Lehmann's bounds on three ¹Σ⁺ and three ³Σ⁺ levels of BH⁴⁺ at R = 2 bohr

Two electrons move in the continuum around fixed nuclei: B and H are a distance R apart, where R = 2. In atomic units Ĥ = h₁ + h₂ + 1/r₁₂, with h = −∇²/2 − 5/r_B − 1/r_H. Energies omit the nuclear repulsion, 5/2 = 2.5. The point group is C∞v, of whose rotations about the z axis only multiples of 45° are used to sort the states. In each of the sectors ¹Σ⁺ (totally symmetric) and ³Σ⁺, the levels are E₀ ≤ E₁ ≤ …, with each multiplet counted once. Enclose the lowest few together.

Energy bounds are rounded outwards (lower ones and ρ down, upper ones up), and certified gaps are rounded up. Heights above E₀ and their percentages come from the printed bounds.

The states of h below −0.9 are counted by the eigenvalues above 1 of its Birman–Schwinger kernel. Expanding that in 1300 Sturmians, with a bound on the rest, shows that eigenvalue number 31 is at most 0.937, so there are only 30: 10×σ + 6×π + 3×δ + φ. Gaussian orbitals |i⟩ approximate those, and 6×σ + 3×π + δ more allow for correlation. Bounds on their residuals prove h ≥ Σ eᵢ|i⟩⟨i| − 0.9(1 − P), where P projects on all 44. These are the main ones used below, with their radius about the centre of charge, their mean inverse distance from each kind of centre (which shows where they sit) and their e:

orbital | √⟨r²⟩ | ⟨1/r_B⟩ | ⟨1/r_H⟩ | e
1σ | 0.479 | 5.00 | 0.50 | −13.004
2σ | 1.09 | 1.18 | 0.79 | −3.845
3σ | 1.39 | 1.27 | 0.38 | −3.505
4σ | 1.9 | 0.68 | 1.26 | −2.399
5σ | 2.4 | 0.57 | 0.44 | −1.803
6σ | 2.9 | 0.58 | 0.27 | −1.652

Without repulsion a configuration has its bare energy, the sum of its e. A state with an electron outside P is only known to lie above −13.004 − 0.9 = −13.904, a ceiling on every bound from these orbitals. Bazley's projection restores part of the repulsion: by Cauchy–Schwarz, 1/r₁₂ is at least the operator that is (Q r₁₂ Q)⁻¹ on a set Q of configurations and 0 elsewhere, so that replacement lowers every level.

Alone in Q, a configuration is lifted by 1/⟨r₁₂⟩, which is less than its true ⟨1/r₁₂⟩, while the others stay at their bare energies. The lowest few are:

sector | configuration | bare | ⟨r₁₂⟩ | bare + 1/⟨r₁₂⟩ | ⟨1/r₁₂⟩
¹Σ⁺ | (1σ)² | −13.004 − 13.004 = −26.008 | 0.4374 | −23.72 | 3.13
¹Σ⁺ | 1σ 2σ | −13.004 − 3.845 = −16.849 | 1.173 | −16.00 | 1.17
¹Σ⁺ | 1σ 3σ | −13.004 − 3.505 = −16.509 | 1.132 | −15.63 | 1.23
¹Σ⁺ | 1σ 4σ | −13.004 − 2.399 = −15.403 | 2.008 | −14.90 | 0.681
¹Σ⁺ | 1σ 5σ | −13.004 − 1.803 = −14.807 | 2.301 | −14.37 | 0.562
³Σ⁺ | 1σ 2σ | −13.004 − 3.845 = −16.849 | 1.209 | −16.02 | 1.00
³Σ⁺ | 1σ 3σ | −13.004 − 3.505 = −16.509 | 1.165 | −15.65 | 1.03
³Σ⁺ | 1σ 4σ | −13.004 − 2.399 = −15.403 | 2.019 | −14.91 | 0.625
³Σ⁺ | 1σ 5σ | −13.004 − 1.803 = −14.807 | 2.304 | −14.37 | 0.534
³Σ⁺ | 1σ 6σ | −13.004 − 1.652 = −14.656 | 2.501 | −14.26 | 0.517

That projection supplies a ρ ≤ Eₙ. Take the lowest n Ritz functions ψ of K correlated Gaussians, with upper bounds λ and residuals r = (Ĥ − λ)ψ. If their matrix of (Ĥ − x)(Ĥ − ρ) has k negative eigenvalues, then at least k levels lie between x and ρ, so Eₙ₋ₖ > x. That is Lehmann's bound. Even with half its kinetic energy, h is certified to stay above −27. So with T the electrons' kinetic energy and any s > 0, Ĥ + c ≥ (T + s)/2 for c = 54 + s/2. Dividing the product by Ĥ + c gives a weighted bound, in which (ρ + c)μ takes the place of ‖r‖² when x is near λ, for a certified μ ≥ 2⟨r|(T + s)⁻¹|r⟩. For comparison, "one by one" estimates the gap from applying that to single functions from the top down, each taking as its ρ the better of the result for the level above and Bazley's bound on it.

¹Σ⁺ has 16·17/2 (σ⊗σ) + 9·10/2 (π⊗π) + 4·5/2 (δ⊗δ) + 1·2/2 (φ⊗φ) = 192 configurations. With Q made from the lowest orbitals:

orbitals | size of Q | E₀ ≥ | E₁ ≥ | E₂ ≥ | E₃ ≥
1 | 1 | −23.722 | −16.849 | −16.509 | −15.403
2 | 3 | −23.697 | −16.509 | −15.982 | −15.403
4 | 4 | −23.692 | −16.509 | −15.979 | −15.403
5 | 7 | −23.655 | −15.982 | −15.586 | −15.403
8 | 13 | −23.647 | −15.955 | −15.582 | −14.841
13 | 22 | −23.639 | −15.940 | −15.581 | −14.841
18 | 47 | −23.628 | −15.934 | −15.550 | −14.819
30 | 83 | −23.621 | −15.930 | −15.540 | −14.819
36 | 140 | −23.539 | −15.894 | −15.487 | −14.778
44 | 192 | −23.221 | −15.846 | −15.426 | −14.746

Take n = 3, ρ = −14.746, s = 20 and c = 64. In brackets is each Ritz value's gap to its weighted lower bound, with both rounded outwards:

K | λ₀ | λ₁ | λ₂ | seconds
12 | −22.983 (7.421) | −15.662 (9.771) | −15.250 (8.389) | 0.7
24 | −23.022 (0.141) | −15.791 (2.374) | −15.373 (1.854) | 1.4
48 | −23.030 (0.016) | −15.818 (0.311) | −15.393 (0.277) | 3.0
96 | −23.0315 (0.0014) | −15.821 (0.028) | −15.395 (0.031) | 7.9
192 | −23.03161 (0.00017) | −15.8217 (0.0041) | −15.3955 (0.0044) | 25
384 | −23.031621 (0.000016) | −15.82178 (0.00036) | −15.39557 (0.00056) | 94

At K = 384, the certified gaps compare with the estimates from the matrix's diagonal alone:

level | ‖r‖²/(ρ − λ) | unweighted gap | μ(ρ + c)/(ρ − λ) | weighted gap | one by one
E₀ | 3.15/8.285621 ≈ 0.38 | 0.39 | 2.58×10⁻⁶·49.254/8.285621 ≈ 1.5×10⁻⁵ | 0.000016 | 1.7×10⁻⁵
E₁ | 3.27/1.07578 ≈ 3.0 | 4.4 | 7.58×10⁻⁶·49.254/1.07578 ≈ 0.00035 | 0.00036 | 0.00087
E₂ | 3.13/0.64957 ≈ 4.8 | 3.5 | 7.28×10⁻⁶·49.254/0.64957 ≈ 0.00055 | 0.00056 | 0.00055

level | leading configurations (uncertified) | best enclosure | height above E₀
E₀ | (1σ)² 98% | [−23.031637, −23.031621] | —
E₁ | 1σ 2σ 91%, 1σ 4σ 6% | [−15.82214, −15.82178] | [7.209481, 7.209857] (±0.0026%)
E₂ | 1σ 3σ 92% | [−15.39613, −15.39557] | [7.635491, 7.636067] (±0.0038%)

³Σ⁺ has 16·15/2 (σ⊗σ) + 9·8/2 (π⊗π) + 4·3/2 (δ⊗δ) = 162 configurations. With Q made from the lowest orbitals:

orbitals | size of Q | E₀ ≥ | E₁ ≥ | E₂ ≥ | E₃ ≥
2 | 1 | −16.509 | −16.022 | −15.403 | −14.807
5 | 3 | −16.025 | −15.636 | −15.403 | −14.807
8 | 7 | −16.002 | −15.634 | −14.859 | −14.807
13 | 13 | −15.991 | −15.632 | −14.859 | −14.656
18 | 34 | −15.986 | −15.607 | −14.839 | −14.358
30 | 63 | −15.983 | −15.600 | −14.839 | −14.347
36 | 115 | −15.958 | −15.564 | −14.807 | −14.328
44 | 162 | −15.936 | −15.536 | −14.791 | −14.323

Take n = 3, ρ = −14.323, s = 20 and c = 64. In brackets is each Ritz value's gap to its weighted lower bound, with both rounded outwards:

K | λ₀ | λ₁ | λ₂ | seconds
12 | −15.811 (20.947) | −15.359 (8.704) | −14.585 (5.099) | 0.8
24 | −15.905 (4.585) | −15.495 (1.883) | −14.737 (2.051) | 1.6
48 | −15.924 (0.193) | −15.521 (0.423) | −14.771 (0.992) | 3.5
96 | −15.9267 (0.0243) | −15.524 (0.035) | −14.777 (0.135) | 8.5
192 | −15.9270 (0.0029) | −15.5248 (0.0048) | −14.777 (0.020) | 25
384 | −15.92709 (0.00054) | −15.52489 (0.00078) | −14.7780 (0.0041) | 91

At K = 384, the certified gaps compare with the estimates from the matrix's diagonal alone:

level | ‖r‖²/(ρ − λ) | unweighted gap | μ(ρ + c)/(ρ − λ) | weighted gap | one by one
E₀ | 4.92/1.60409 ≈ 3.1 | 12 | 1.68×10⁻⁵·49.677/1.60409 ≈ 0.00052 | 0.00054 | 0.0020
E₁ | 4.64/1.20189 ≈ 3.9 | 4.0 | 1.87×10⁻⁵·49.677/1.20189 ≈ 0.00077 | 0.00078 | 0.0012
E₂ | 5.67/0.4550 ≈ 12 | 4.1 | 3.68×10⁻⁵·49.677/0.4550 ≈ 0.0040 | 0.0041 | 0.0040

Unweighted, λ − ‖r‖²/(ρ − λ) is lower for the top function (about −26.78) than for the first (−19.03), and counting down from ρ gives the lowest bound to E₀.

level | leading configurations (uncertified) | best enclosure | height above E₀
E₀ | 1σ 2σ 93% | [−15.92763, −15.92709] | —
E₁ | 1σ 3σ 94% | [−15.52567, −15.52489] | [0.40142, 0.40274] (±0.16%)
E₂ | 1σ 4σ 93% | [−14.7821, −14.7780] | [1.14499, 1.14963] (±0.20%)